Density-matrix bounds for the 1,3-butadiene radical anion (H₂CCHCHCH₂⁻) as the C1–C2 bond stretches, (7e, 7o)

The model geometry is planar C2h, with these bond lengths in Å: C1–C2, C3–C4 1.39; C2–C3 1.39; C1–H1, C4–H6 1.08; C1–H2, C4–H5 1.08; C2–H3, C3–H4 1.09. Angles: C3–C2–C1 127°, H3–C2–C1 117°, H1–C1–C2 122°, H2–C1–C2 122°. Dihedrals: C4–C3–C2–C1 180°, C3–C2–C1–H1 180°. From there C1–C2 is set to r = 1.2, 1.39, 1.7, 2, 2.4, 2.8 and 3.5 Å, the pieces moving rigidly. At each point H is the Coulomb Hamiltonian of 7 electrons in the 7 natural orbitals of a ²A″ CASSCF/6-31G solution, with 12 inner orbitals (11 a′, 1 a″) kept full. This finite model is defined by its integrals in double precision, and its lower bounds say nothing about the continuum.

Orbitals at 1.39 Å (Cs labels; main atomic weights):
1 (a′): σ(C1–C2, C2–H3); C1 2p 26%, C2 2s 25%, C2 2p 24%
2 (a′): σ(C1–C2, C2–H3); C2 2p 51%, H3 1s 31%
3 (a″): π(C1–C2); C1 2p 49%, C2 2p 42%
4 (a″): π*(C1–C2, C3–C4); C4 2p 36%, C1 2p 31%
5 (a″): π*(C1–C2, C2–C3); C2 2p 41%, C3 2p 27%
6 (a′): σ*(C1–C2, C2–H3); C2 2s 33%, H3 1s 32%, C2 2p 15%
7 (a′): σ*(C1–C2, C2–H3); C2 2p 44%, H3 1s 20%, C1 2p 16%

E(r) is H's lowest doublet eigenvalue, in millihartree (mEh) from −154.772 hartree. The correlation energy will mean its depth below Φ, the high-spin determinant of these orbitals with most weight in that state. How do the lower bounds hold up along this path, and what do they prove about its shape?

Energy bounds are rounded outwards (lower ones down, upper ones up). The gaps and percentages that follow come from the printed numbers.

⟨H⟩ is linear in the one- and two-electron density matrices (the moments), so its minimum under conditions that every state obeys is a lower bound, here certified in interval arithmetic. The minimizing moments are called the optimum. With annihilators a, occupations n = a†a and their total N, ⟨B†B⟩ ≥ 0 for any linear combination B of monomials aa (D), a†a† (Q) or a†a (G). For aaa (T1) or a†aa (T2), the three-electron terms cancel in ⟨B†B + BB†⟩ ≥ 0. With S_z = S = 1/2, the sum rules are ⟨X(N↑ − 4)⟩ = ⟨X(N↓ − 3)⟩ = ⟨XS₊⟩ = 0 for X = 1 or a†a.

Full CI gives the trial state Ψ (²A″), which is numerically exact, so the gaps below are the lower bounds' own slack.
r | natural occupations | weight of Φ | correlation energy | E ≤
1.2 Å | 1.99 1.98 1.96 1.00 0.04 0.02 0.01 | 0.96 | 59.9 | −15.399
1.39 Å | 1.98 1.98 1.95 1.01 0.05 0.02 0.02 | 0.95 | 69.8 | −69.431
1.7 Å | 1.98 1.96 1.95 1.01 0.04 0.04 0.02 | 0.94 | 77.3 | −34.396
2 Å | 1.98 1.95 1.92 1.01 0.08 0.04 0.02 | 0.92 | 85.9 | 22.153
2.4 Å | 1.98 1.94 1.81 1.00 0.20 0.05 0.02 | 0.85 | 105 | 80.926
2.8 Å | 1.98 1.94 1.60 1.00 0.40 0.06 0.02 | 0.72 | 138 | 113.794
3.5 Å | 1.98 1.93 1.24 1.00 0.76 0.07 0.02 | 0.49 | 214 | 132.167
At 3.5 Å, Φ is a poor reference. It may lie well above the Hartree–Fock determinant, which would make the relative gaps there look smaller.

Lower bounds, with each gap as a share of the correlation energy:
r | DQ | DQG | DQG+T1 | DQG+T1+T2
1.2 Å | −172.7 (263%) | −20.35 (8.3%) | −16.320 (1.5%) | −15.488 (0.15%)
1.39 Å | −261.2 (275%) | −75.57 (8.8%) | −70.753 (1.9%) | −69.601 (0.24%)
1.7 Å | −306 (351%) | −42.04 (9.9%) | −36.65 (2.9%) | −34.773 (0.49%)
2 Å | −345 (427%) | 13.37 (10%) | 19.19 (3.4%) | 21.714 (0.51%)
2.4 Å | −408 (466%) | 69.88 (11%) | 77.47 (3.3%) | 80.454 (0.45%)
2.8 Å | −469 (422%) | 101.29 (9.1%) | 109.85 (2.9%) | 113.301 (0.36%)
3.5 Å | −549 (318%) | 118.30 (6.5%) | 127.73 (2.1%) | 131.752 (0.19%)
mean seconds | 0.7 | 1.3 | 2.6 | 18

Next is the DQG optimum, uncertified. An eigenvalue is the least value of a condition's mean square over B with coefficients of norm 1 (– if above −10⁻⁵). At 3.5 Å another doublet is so close that the optimum may resemble a mixture of states.
r | DQG gap | largest difference from Ψ's occupations | T1 eigenvalue | T2 eigenvalue | gap closed by T1
1.2 Å | 4.951 | 0.0050 | −0.0034 | −0.0052 | 81%
1.39 Å | 6.139 | 0.0069 | −0.0044 | −0.0076 | 78%
1.7 Å | 7.644 | 0.011 | −0.0062 | −0.010 | 71%
2 Å | 8.783 | 0.019 | −0.0085 | −0.013 | 66%
2.4 Å | 11.046 | 0.049 | −0.015 | −0.023 | 69%
2.8 Å | 12.504 | 0.093 | −0.024 | −0.030 | 68%
3.5 Å | 13.867 | 0.19 | −0.039 | −0.039 | 68%

At 1.39 Å, Ψ has the leading weights |2221000⟩ 0.947, |2211100⟩ 0.015, |2201200⟩ 0.0085 (digits are occupations of that point's natural orbitals, in order). The DQG optimum violates T1, for example on orbitals 2 [σ(C1–C2, C2–H3)] and 6, 7 [σ*(C1–C2, C2–H3)]. For B = a₇↓a₆↓a₂↓ (braces are anticommutators), {B†, B} = n₂↓n₆↓n₇↓ + (1−n₂↓)(1−n₆↓)(1−n₇↓) = 1 − n₂↓ − n₆↓ − n₇↓ + n₂↓n₆↓ + n₂↓n₇↓ + n₆↓n₇↓ has the mean 0.0003 in Ψ, but −0.0018 in that optimum. Alone, this inequality gives E ≥ −75.51, closing 1.0% of the gap.

That optimum also violates T2, for example on orbitals 1, 2 [σ(C1–C2, C2–H3)] and 6, 7 [σ*(C1–C2, C2–H3)]. Take B₁ = a†₂↑a₇↓a₁↓ and B₂ = a†₂↑a₆↓a₂↓.
rounded mean of | Ψ | DQG
{B₁†, B₁} = n₁↓(1−n₂↑)n₇↓ + (1−n₁↓)n₂↑(1−n₇↓) = n₂↑ − n₁↓n₂↑ + n₁↓n₇↓ − n₂↑n₇↓ | 0.0082 | 0.0102
{B₂†, B₂} = (1−n₂↑)n₂↓n₆↓ + n₂↑(1−n₂↓)(1−n₆↓) | 0.0051 | 0.0019
{B₁†, B₂} = [(1−n₂↑) + n₂↑]a†₁↓a†₇↓a₆↓a₂↓ = a†₁↓a†₇↓a₆↓a₂↓ | 0.0057 | 0.0057
In the last column the cross term's size exceeds the Cauchy–Schwarz limit √(0.0102×0.0019) = 0.0044. For B = B₁ − 2B₂, ⟨B†B + BB†⟩ = 0.0102 + 4×0.0019 − 4×0.0057 = −0.0050, against 0.0058 in Ψ. Alone, this 2×2 block gives E ≥ −75.53, closing 0.7% of the gap.

At 3.5 Å, where the DQG gap is largest in mEh, Ψ has the leading weights |2221000⟩ 0.489, |2201200⟩ 0.253, |2211100⟩ 0.206. The DQG optimum violates T1, for example on orbitals 3 [σ(C1–C2)] and 5 [σ*(C1–C2)]. For B = a₅↓a₅↑a₃↓, {B†, B} = n₃↓n₅↑n₅↓ + (1−n₃↓)(1−n₅↑)(1−n₅↓) = 1 − n₃↓ − n₅↑ − n₅↓ + n₃↓n₅↑ + n₃↓n₅↓ + n₅↑n₅↓ has the mean 0.001 in Ψ, but −0.023 in that optimum. Alone, this inequality gives E ≥ 118.40, closing 0.7% of the gap.

That optimum also violates T2, for example on orbitals 3 [σ(C1–C2)], 4 [C1 2pπ] and 5 [σ*(C1–C2)]. Take B₁ = a†₃↓a₄↓a₄↑ and B₂ = a†₅↓a₄↓a₄↑.
rounded mean of | Ψ | DQG
{B₁†, B₁} = (1−n₃↓)n₄↑n₄↓ + n₃↓(1−n₄↑)(1−n₄↓) = n₃↓ − n₃↓n₄↑ − n₃↓n₄↓ + n₄↑n₄↓ | 0.000 | 0.035
{B₂†, B₂} = n₄↑n₄↓(1−n₅↓) + (1−n₄↑)(1−n₄↓)n₅↓ | 0.000 | 0.025
{B₁†, B₂} = −[n₄↑n₄↓ − (1−n₄↑)(1−n₄↓)]a†₅↓a₃↓ = (1 − n₄↑ − n₄↓)a†₅↓a₃↓ | 0.000 | 0.049
In the last column the cross term's size exceeds the Cauchy–Schwarz limit √(0.035×0.025) = 0.030. For B = B₁ − B₂, ⟨B†B + BB†⟩ = 0.035 + 0.025 − 2×0.049 = −0.038, against 0.000 in Ψ. Alone, this 2×2 block gives E ≥ 118.39, closing 0.6% of the gap.

One point's lower bound and another's upper bound enclose E(3.5 Å) − E(1.39 Å), which the trial energies put at 201.598.
conditions | at least | at most | width over that
DQG | 118.30 − (−69.431) = 187.731 | 132.167 − (−75.57) = 207.737 | 9.9%
DQG+T1 | 127.73 − (−69.431) = 197.161 | 132.167 − (−70.753) = 202.92 | 2.9%
DQG+T1+T2 | 131.752 − (−69.431) = 201.183 | 132.167 − (−69.601) = 201.768 | 0.29%
DQG proves that 1.39 Å is the lowest of these points in this orbital space, whereas DQ cannot rule out 1.2 Å, 1.7 Å, 2 Å, 2.4 Å, 2.8 Å or 3.5 Å.